4-state Potts model on the honeycomb lattice, with J₁, J₃ and J₄

The infinite honeycomb lattice consists of the integer points (x, y) with x − y not divisible by 3, with metric R² = x² + xy + y². Each site has one of 4 colours s, and H = Σ J δ(sᵢ, sⱼ), counting each pair once, with couplings labelled by symmetry class.

class | R² | example | pairs per site
1 | 1 | (1,0) to (0,1) | 3/2
3 | 4 | (−1,0) to (1,0) | 3/2
4 | 7 | (−2,0) to (0,1) | 3

Bound the ground-state energy per site, E₀, for (J₁, J₃, J₄) = (−4, 1, 1), (3, −1, −1), (−20, 9, 3), (−5, −1, 1) and (−10, 2, 1).

With spatial averages P = ⟨δ(sᵢ, sⱼ)⟩, the energy per site is E = (3/2)J₁P₁ + (3/2)J₃P₃ + 3J₄P₄. An inequality that holds in every state of a small cluster can be averaged over all the cluster's symmetry images. That makes it a linear constraint on these moments in any configuration, periodic or not. Below, a, b, c, … are the values on a cluster's sites, in order, and brackets give the classes of their pairs. Each step adds a constraint that the last optimum violates, and minimizes E again. The steps were picked from a wider search, with the final certificate known.

For (−4, 1, 1), E = −6P₁ + (3/2)P₃ + 3P₄. Term by term, E ≥ −6 at the moments (P₁, P₃, P₄) = (1, 0, 0).
On the parallelogram a (2,0), b (1,0), c (0,1), d (−1,1) [ab, bc, cd in class 1; da in 4], one of a = b, b = c, c = d, d ≠ a must fail. Their failure rates obey 3(1 − P₁) + (P₄) ≥ 1, or L₁ = 2 − 3P₁ + P₄ ≥ 0. It was −1 at the last optimum; now linear programming gives E ≥ −4 at (2/3, 0, 0).
On the 4-site cluster a (0,−1), b (1,0), c (2,0), d (0,1) [bc, bd in 1; ab, cd in a further class 2, with R² = 3; ad in 3; ac in 4], weights 1, −1, 1, 1 give ⟨Σ N²⟩ = 4 − 4P₁ + 2P₃ + 2P₄ ≥ 1+1, or L₂ = 1 − 2P₁ + P₃ + P₄ ≥ 0. Here N is the total weight of the sites of one colour, and 4 integers with a given sum have the least Σ N² when as equal as possible. It was −1/3; now E ≥ −7/2 at (2/3, 1/3, 0).
The certificate is E + 7/2 = L₁ + (3/2)L₂ + (1/2)P₄, in which no term is negative. From above, a search of periodic cells suggests colour 1 at (0,−1), (1,−1), (−1,0), (1,0), (−1,1), (0,1); colour 2 at (2,0), (4,0), (2,1), (3,1), (0,5), (1,5); otherwise colour 3, with periods (3,3), (−3,6) (18-site 3×3 cell). Per cell 18 of 27, 9 of 27 and 0 of 54 pairs are alike, which matches the optimum, so E₀ = −7/2.
Relative to the ordering energy (a uniformly random configuration’s energy minus this one’s), −3/8 + 7/2 = 25/8, the gap went 80%, 16%, 0, and dropping one constraint reopens it to 32% (L₁) or 16% (L₂). For general couplings the multipliers are (−J₁ − 2J₃)/2 on L₁, 3J₃/2 on L₂ and (J₁ − J₃ + 6J₄)/2 on P₄. Varying J₃ alone, the proof holds for 0 ≤ J₃ ≤ 2. Above 2 the structure is beaten by colour 1 where 4x − y ≡ 1, 2, 5, 20 mod 24; colour 2 for 7, 10, 11, 16; colour 3 for 4, 19, 22, 23; otherwise colour 4 (16-site cell), with moments (1/2, 0, 0).

For (3, −1, −1), E = (9/2)P₁ − (3/2)P₃ − 3P₄. With L₁ and L₂, E ≥ −9/2 at (0, 1, 1).
On the sites of L₂, weights −1, 1, 1, 1 give ⟨Σ N²⟩ = 4 + 4P₁ − 2P₃ − 2P₄ ≥ 1+1, or L₃ = 1 + 2P₁ − P₃ − P₄ ≥ 0. It was −1; now E ≥ −3 at (0, 0, 1).
On a (1,0), b (2,0), c (3,1), d (0,2) [ab in 1; ad, bc in 2; bd in 3; ac, cd in 4], weights 1, 1, −1, 1 give ⟨Σ N²⟩ = 4 + 2P₁ + 2P₃ − 4P₄ ≥ 1+1, or L₄ = 1 + P₁ + P₃ − 2P₄ ≥ 0. It was −1; now E ≥ −5/2 at (0, 1/3, 2/3).
The certificate is E + 5/2 = 2L₃ + (1/2)L₄. Take colour 1 where x − y ≡ 1, 5 mod 9; colour 2 for 4, 8; otherwise colour 3 (6-site cell). Per cell 0 of 9, 3 of 9 and 12 of 18 pairs are alike, which matches the optimum, so E₀ = −5/2.
Relative to the ordering energy, 5/2, the gap went 80%, 20%, 0, and dropping one constraint reopens it to 80% (L₃) or 20% (L₄). The simpler choice of colour 1 where x − y ≡ 1 mod 3; otherwise colour 2 (2-site cell) has moments (0, 0, 0), so the certificate's nonzero terms are L₃ = 1 and L₄ = 1, and it lies 2·1 + (1/2)·1 = 5/2 above the lower bound.

For (−20, 9, 3), E = −30P₁ + (27/2)P₃ + 9P₄. With L₁ to L₄, E ≥ −21 at (1, 0, 1).
On a (0,2), b (0,1), c (1,0), d (2,0) [ab, bc, cd in 1; da in 3], one of a = b, b = c, c = d, d ≠ a must fail. Their failure rates obey 3(1 − P₁) + (P₃) ≥ 1, or L₅ = 2 − 3P₁ + P₃ ≥ 0. It was −1; now E ≥ −17 at (2/3, 0, 1/3).
The certificate is E + 17 = 9L₂ + 4L₅ + (1/2)P₃. Take colour 1 where x − y ≡ 1, 2 mod 9; colour 2 for 4, 5; otherwise colour 3 (6-site cell). Per cell 6 of 9, 0 of 9 and 6 of 18 pairs are alike, which matches the optimum, so E₀ = −17.
Relative to the ordering energy, −15/8 + 17 = 121/8, the gap went 26%, 0, and dropping one constraint reopens it to 20% (L₂) or 26% (L₅). For general couplings the multipliers are 3J₄ on L₂, (−J₁ − 4J₄)/2 on L₅ and (J₁ + 3J₃ − 2J₄)/2 on P₃. Varying J₃ alone, the proof holds for J₃ ≥ 26/3.

For (−5, −1, 1), E = −(15/2)P₁ − (3/2)P₃ + 3P₄. With L₁ to L₅, E ≥ −13/2 at (2/3, 1, 0).
On a (2,0), b (2,1), c (0,1), d (0,−1) [ab in 1; bc, cd in 3; da in 4], one of a = b, b = c, c = d, d ≠ a must fail. Their failure rates obey (1 − P₁) + 2(1 − P₃) + (P₄) ≥ 1, or L₆ = 2 − P₁ − 2P₃ + P₄ ≥ 0. It was −2/3; now E ≥ −6 at (1, 1, 1).
The certificate is E + 6 = (9/4)L₁ + (3/4)L₆. Take colour 1 everywhere. Per cell 3 of 3, 3 of 3 and 6 of 6 pairs are alike, which matches the optimum, so E₀ = −6.
Relative to the ordering energy, −3/2 + 6 = 9/2, the gap went 11%, 0, and dropping one constraint reopens it to 25% (L₁) or 11% (L₆). For general couplings the multipliers are (−3J₁ − 6J₄)/4 on L₁, (3J₁ + 18J₄)/4 on L₆ and (−3J₁ − 3J₃ − 18J₄)/2 on (1 − P₃). Varying J₄ alone, the proof holds for 5/6 ≤ J₄ ≤ 1.

For (−10, 2, 1), E = −15P₁ + 3P₃ + 3P₄. With L₁ to L₆, E ≥ −39/4 at (3/4, 1/4, 1/4).
On (1,0), (2,0), (0,1) [ab, ac in 1; bc in 2], weights −1, 1, 1 give ⟨Σ N²⟩ = 3 − 4P₁ + 2P₂ ≥ 1, or 1 − 2P₁ + P₂ ≥ 0. On the centred triangle a (−1,0), b (2,0), c (0,1), d (−1,3) [ac, bc, cd in 2; ab, ad, bd in a further class 5, with R² = 9], weights 1, 1, −1, 1 give ⟨Σ N²⟩ = 4 − 6P₂ + 6P₅ ≥ 1+1, or 1 − 3P₂ + 3P₅ ≥ 0. On a (1,0), b (0,1), c (2,1), d (3,1), e (0,2) [ab, be, cd in 1; ac, ae, ce in 2; bc in 3; ad, de in 4; bd in 5], weights 1, −1, −1, 1, 1 give ⟨Σ N²⟩ = 5 − 6P₁ + 2P₃ + 4P₄ − 2P₂ − 2P₅ ≥ 1, or 2 − 3P₁ + P₃ + 2P₄ − P₂ − P₅ ≥ 0. Adding these three with weights 6, 1 and 3 cancels P₂ and P₅ and leaves L₇ = 13 − 21P₁ + 3P₃ + 6P₄ ≥ 0. It was −1/2; now E ≥ −19/2 at (5/6, 1/2, 1/2).
The certificate is E + 19/2 = (3/2)L₅ + (1/2)L₇. Take colour 1 where x − y ≡ 1, 2, 4, 5 mod 12; otherwise colour 2 (8-site cell). Per cell 10 of 12, 6 of 12 and 12 of 24 pairs are alike, which matches the optimum, so E₀ = −19/2.
Relative to the ordering energy, −9/4 + 19/2 = 29/4, the gap went 3.4%, 0, and dropping one constraint reopens it to 14% (L₅) or 3.4% (L₇). The simpler choice of colour 1 everywhere has moments (1, 1, 1), so the certificate's nonzero term is L₇ = 1, and it lies (1/2)·1 = 1/2 above the lower bound.

The searches whose results were kept took 0.07 s, with candidate clusters and inequalities already listed.